Heat-bath dynamics of sequences of 3 letters with forbidden neighbours

Each site of an infinite chain holds one of a, b, c. There may be no string bc, ca or cc. A configuration's weight has a factor 3 for each a and 3 for each c. At rate 1 each site is redrawn given all the others. Bound the generator's gap Δ in equilibrium.

All bounds are rounded outwards (lower ones down, upper ones up). The percentage width comes from the printed bounds, as does the percentage after “at least”, which is rounded down.

Minus the generator is H = Σhᵢ, with projectors hᵢ = 1 − (conditional average over site i). In each context, with a dot for that site, the odds of a:b:c are
3:1:0 in a·a b·a b·b
3:1:3 in a·b
Elsewhere its value is forced.
The moves connect all fillings of 3 or more sites, so only constants are invariant.

On 2 free sites (in parentheses) between fixed ones, the nonzero blocks of H are
a(aa,ab,ba,bb,cb)a: [[14,−7,−7,0,0], [−21,37,0,−4,−12], [−21,0,28,−7,0], [0,−12,−21,45,−12], [0,−12,0,−4,16]]/28, characteristic polynomial x(x − 1)(x − 2)(28x² − 56x + 19), eigenvalues 0, (14 − 3√7)/14, 1, (14 + 3√7)/14, 2
a(aa,ab,ac,ba,bb,cb)b: [[23,−4,−12,−7,0,0], [−12,40,−12,0,−4,−12], [−12,−4,16,0,0,0], [−21,0,0,28,−7,0], [0,−12,0,−21,45,−12], [0,−12,0,0,−4,16]]/28, characteristic polynomial x(x − 2)(784x⁴ − 3136x³ + 4341x² − 2410x + 448), eigenvalues 0, 0.392, 0.695, 1.31, 1.61, …
a(aa,ba)c (and 3 more with this spectrum): [[1,−1], [−3,3]]/4, eigenvalues 0, 1
b(aa,ab,ba,bb)a: [[2,−1,−1,0], [−3,4,0,−1], [−3,0,4,−1], [0,−3,−3,6]]/4, eigenvalues 0, 1 (×2), 2
b(aa,ab,ac,ba,bb)b: [[23,−4,−12,−7,0], [−12,31,−12,0,−7], [−12,−4,16,0,0], [−21,0,0,28,−7], [0,−21,0,−21,42]]/28, characteristic polynomial x(x − 1)(x − 2)(28x² − 56x + 25), eigenvalues 0, (14 − √21)/14, 1, (14 + √21)/14, 2

A short certificate, checked exactly, is M = 0.62{h₁,h₂} + 0.38{h₂,h₃} + {h₁,h₃} + ΣᵢΣ_P aᵢ(P) Pᵢ ≥ 0, where h = ΣP, with one projector P for each context:
context | a₁, a₂, a₃ | 1 − Σa
a·a | 0.05, 0.57, 0.19 | 0.19
a·b | 0.35, 0.35, 0.11 | 0.19
b·a | 0.2, 0.45, 0.16 | 0.19
b·b | −0.15, 0.55, 0.41 | 0.19
The anticommutators have total weight 1 at each distance up to 2, as in H², and farther terms commute and have products ≥ 0. So the translates of M add up to at most H² − 0.19H, and Δ ≥ 0.19.

The transfer matrix on a, b, c is [[3,1,3], [3,1,0], [0,1,0]]. From x³ − 4x² − 9 = 0 its top eigenvalue is 4.454, with left vector (1, 0.4846, 0.6736) and right (1, 0.8686, 0.1950). Unrounded, these give P(aa) = 0.434, P(ab) = 0.126, P(ac) = 0.0846, P(ba) = 0.210, P(bb) = 0.0609, P(cb) = 0.0846, which add up to 1 before rounding.

Upper bounds. A test function Σₓe^(ikx)uₓ gives Δ ≤ f/S, its Dirichlet form over its variance, per site. Below, [w] is 1 where the string w occurs and 0 elsewhere. For u = [b] − [c] at k = 2π/3, f sums probability × rate × |change|² over one direction of each move that contributes: (c→a) 0.08463 × 3/7 × 1; (c→b) 0.08463 × 1/7 × 4; a(b→a)a 0.09743 × 3/4 × 1; a(b→a)b 0.02821 × 3/7 × 1; b(b→a) 0.06088 × 3/4 × 1. S is the Fourier sum of the covariances at all distances, and both come from unrounded values. The best few distinct bounds from each length of string, with k the best multiple of π/2 or π/3 for each u:
u | mean | covariance at distance 0, 1, … | k | S | f | Δ ≤
[a] | 0.644 | 0.229, 0.0189, −0.0253 | π/2 | 0.285 | 0.167 | 0.586
[c] | 0.0846 | 0.0775, −0.00716, −0.00716 | 2π/3 | 0.0942 | 0.0484 | 0.514
[a] − [c] | 0.560 | 0.416, 0.0362, −0.0460 | π/2 | 0.5178 | 0.2880 | 0.557
[b] − [c] | 0.187 | 0.321, −0.0585, −0.0267 | 2π/3 | 0.4226 | 0.2155 | 0.510
[ac] | 0.0846 | 0.0775, −0.00716, −0.00716 | 2π/3 | 0.0942 | 0.0484 | 0.514
[ba] | 0.210 | 0.166, −0.0442, −0.0124 | π/2 | 0.1922 | 0.1541 | 0.802
[acb] | 0.0846 | 0.0775, −0.00716, −0.00716 | 2π/3 | 0.0942 | 0.0484 | 0.514
[cba] | 0.0656 | 0.0613, −0.00431, −0.00431 | 2π/3 | 0.07475 | 0.05175 | 0.693
Optimizing u on 2, 3, 4, 5, 6 sites (3, 7, 16, 35, 77 parameters, 0.07 s) gives Δ ≤ 0.333, 0.3163, 0.31486, 0.31469, 0.31466 at k = 9π/16.

Lower bounds. Let εₘ be the least nonzero level of m consecutive terms with the worst fixed boundary. Terms more than 1 apart commute, so their products are ≥ 0, and ‖h‖ ≤ 1. Squaring the block and adding its translates, as Knabe did, then gives Δ ≥ (mεₘ − 1)/(m − 1). Gosset and Mozgunov's weights j(m + 1 − j) on the terms give (ε₇ − 1/12) at m = 7. More flexibly, a semidefinite program makes Σᵢⱼhᵢhⱼ/(m − |i − j|) − γΣhᵢ/m + Y⊗1 − 1⊗Y ≥ 0 on the block, where Y acts on the excited states of m − 1 terms, within each class of strings that they connect. Over all translates Y cancels and only distant products are missing, so H² ≥ γH and Δ ≥ γ.
m | largest matrix | εₘ ≥ | that boundary | Knabe | Gosset–Mozgunov | unknowns in Y | γ | seconds
2 | 6 | 0.3917 | a…b | none | none | 6 | 0.0830 | 0.03
3 | 13 | 0.3453 | a…b | 0.0179 | 0.0629 | 45 | 0.288 | 0.05
4 | 29 | 0.3380 | a…b | 0.117 | 0.164 | 257 | 0.3064 | 0.1
5 | 64 | 0.3384 | a…b | 0.173 | 0.213 | 1336 | 0.3126 | 1
6 | 141 | 0.3268 | a…b | 0.192 | 0.227 | 6686 | 0.31424 | 48
7 | 311 | 0.3293 | a…a | 0.217 | 0.245 | – | not run | 0.2

What mattered at m = 5. Each version of that inequality is limited by a worst block state (uncertified), whose products at distance 0, 1, … add up to about the best γ, in units of its energy. With Y = 0 it has 23, 33, 21, 17, 6% of its energy on successive terms, whereas Y forces equal shares.
version | % of its energy in the leading contexts | products by distance | γ
Y = 0 | a·b: 62, a·a: 27, b·a: 9, b·b: 2 | 1.000, −0.849, 0.034, 0.002, ≈0 | 0.187
no products beyond distance 1 | a·b: 61, a·a: 28, b·a: 8, b·b: 3 | 1.000, −0.808 | 0.192
full | a·b: 63, a·a: 25, b·a: 9, b·b: 3 | 1.000, −0.740, 0.048, 0.005, 0.0003 | 0.3126

So 0.31424 ≤ Δ ≤ 0.31466, a width of 0.13% of the upper bound. The level ε₇ exceeds Δ by at least 4.6%.